Bounds on the spin states of a linear σ bridge between a t₂g² ion with an empty e_g orbital and an e_g³ ion

The cluster has seven orbitals and seven electrons, with model parameters in eV:
- ion A: orbitals xz, yz, xy and z² at ε = −9, with z² raised by 1.5; U = 8, J = 1
- ligand L: orbital z at ε = 0; no interaction
- ion B: orbitals z² and x²−y² at ε = −17, with z² raised by 1; U = 8, J = 1
Each atom has Σ εᵢnᵢ + U Σ nᵢ↑nᵢ↓, plus Kanamori's (U − 5J/2)nᵢnⱼ − 2J Sᵢ·Sⱼ + J(c†ᵢ↑c†ᵢ↓cⱼ↓cⱼ↑ + h.c.) for each pair of its orbitals. The hopping −t Σσ (c†ᵢσ cⱼσ + h.c.) has t = 0.6 for A(z²)–L(z) and B(z²)–L(z).

E(S) is this finite model's lowest energy with total spin S, measured from −44 eV, the rounded minimum without hopping. Which spin is lowest, and how much of the Hilbert space does a proof need?

Bounds are rounded outwards (lower ones down, upper ones up, after a tiny safety margin that can shift even round values). Differences and percentages come from the printed numbers.

Write n(s) for an atom with n electrons and spin s. The atomic multiplets used below are
- A: 2(1) at −13; 2(0) at −11; 3(3/2) at −10.5; 3(1/2) at −7.5; 4(1) at −1.303 and 2.303; 4(0) at 4.303
- L: 0 for any filling
- B: 2(0) at −26.414 and −23.586; 3(1/2) at −31; 4(0) at −28

Sort the states of spin S into classes by the multiplet on each atom. If a state's parts have lengths xₖ, then ⟨H⟩ ≥ Σ fₖxₖ² − 2Σ τₖₗxₖxₗ, where fₖ is class k's atomic energy and τₖₗ, for l < k, is the norm of the hopping between two classes. So this comparison matrix's lowest eigenvalue bounds E(S) from below. H also conserves the parity of the electron count in each of {A(z²), L(z), B(z²)}, A(xz), A(yz), A(xy) and B(x²−y²), so each parity sector can have its own matrix, and E(S) is at least the least of their bounds. Numerically a lowest state lies in (odd, odd, even, odd, even) for S = 1/2 and 3/2. There the matrix has 34 classes for S = 1/2 and 22 classes for S = 3/2, of which the table lists the main ones.

class | A L B | f | τ to earlier rows, S = 1/2 | τ to earlier rows, S = 3/2 | x² at the bound, S = 3/2 | true weight
1 | 2(1) 2(0) 3(1/2) | 0 | – | – | 0.891 | 0.898
2 | 2(0) 2(0) 3(1/2) | 2 | – | no such state | – | –
3 | 3(3/2) 1(1/2) 3(1/2) | 2.5 | 0.693 to 1 | 0.693 to 1 | 0.067 | 0.061
4 | 2(1) 1(1/2) 4(0) | 3 | 0.600 to 1 | 0.600 to 1 | 0.032 | 0.032
5 | 2(0) 1(1/2) 4(0) | 5 | 0.600 to 2 | no such state | – | –
6 | 3(1/2) 1(1/2) 3(1/2) | 5.5 | 0.490 to 1, 0.849 to 2 | 0.490 to 1 | 0.006 | 0.006
7 | 3(3/2) 0(0) 4(0) | 5.5 | no such state | 0.849 to 3, 0.600 to 4 | 0.003 | 0.002
8 | 3(3/2) 2(0) 2(0) | 7.086 | no such state | 0.784 to 3 | 0.0007 | 0.0003
9 | 3(1/2) 0(0) 4(0) | 8.5 | 0.600 to 4, 0.600 to 5, 0.849 to 6 | no such state | – | –
10 | 3(3/2) 2(0) 2(0) | 9.914 | no such state | 0.325 to 3 | 0.00007 | 0.00003
11 | 3(1/2) 2(0) 2(0) | 10.086 | 0.784 to 6 | no such state | – | –
12 | 4(1) 0(0) 3(1/2) | 11.697 | 0.201 to 3, 0.142 to 6 | 0.201 to 3, 0.142 to 6 | 0.00003 | 0.00003
13 | 4(1) 0(0) 3(1/2) | 15.303 | 0.663 to 3, 0.469 to 6 | 0.663 to 3, 0.469 to 6 | 0.0002 | 0.0002
14 | 4(0) 0(0) 3(1/2) | 17.303 | 0.812 to 6 | no such state | – | –
the rest | … | … | … | … | <0.0001 | <0.0001

With their entries unrounded, the whole matrices' lowest eigenvalues are at least −0.3295 and −0.3454. Next, keep all states below a cut in f. Alone they give an upper bound. Keeping their coupling to the rest, whose own block is replaced by floors from its comparison matrix, gives a lower bound. For S = 3/2 the cuts keep 3, 22, 64, 112 and 166 of 392 states. The last row is a verified diagonalization, and the others took 3.0 s in all.

method | E(1/2) | E(3/2)
classes by charge alone | ≥ −0.6593 | ≥ −0.6826
classes by multiplet | ≥ −0.3295 | ≥ −0.3454
classes by multiplet and parity | ≥ −0.3295 | ≥ −0.3454
cut at 1 eV | [−0.330, 0.001] | [−0.346, 0.001]
cut at 3 eV | [−0.330, −0.179] | [−0.345, −0.179]
cut at 6 eV | [−0.3283, −0.3198] | [−0.3392, −0.3291]
cut at 10 eV | [−0.3274, −0.3229] | [−0.3343, −0.3314]
cut at 16 eV | [−0.3261, −0.3260] | [−0.3343, −0.3342]
all states | [−0.32605, −0.32604] | [−0.33429, −0.33428]

For S = 3/2 the multiplet bound in the sector shown misses the last row's upper end by 0.01112 eV, or 3.3% of |E(3/2)|, which measures the gain from hopping. Making the true state's couplings between classes all negative changes nothing, so the slack comes from its parts not attaining the norms and floors. The ground state is a quartet, as the same diagonalization puts the spins not shown at or above 0.952 eV, and the doublet is 8.23 to 8.25 meV higher. Given its upper bound, the rows down to classes by multiplet already exclude the other spin shown.

With every hopping scaled, the bound by multiplet and parity and a Lanczos vector give these brackets.

factor | E(1/2) | E(3/2) | width/|E(3/2)|
0.25 | [−0.02211, −0.02208] | [−0.02219, −0.02213] | 0.27%
0.5 | [−0.08700, −0.08677] | [−0.08827, −0.08740] | 1.0%
1.5 | [−0.692, −0.676] | [−0.750, −0.708] | 5.9%
2 | [−1.149, −1.103] | [−1.270, −1.177] | 7.9%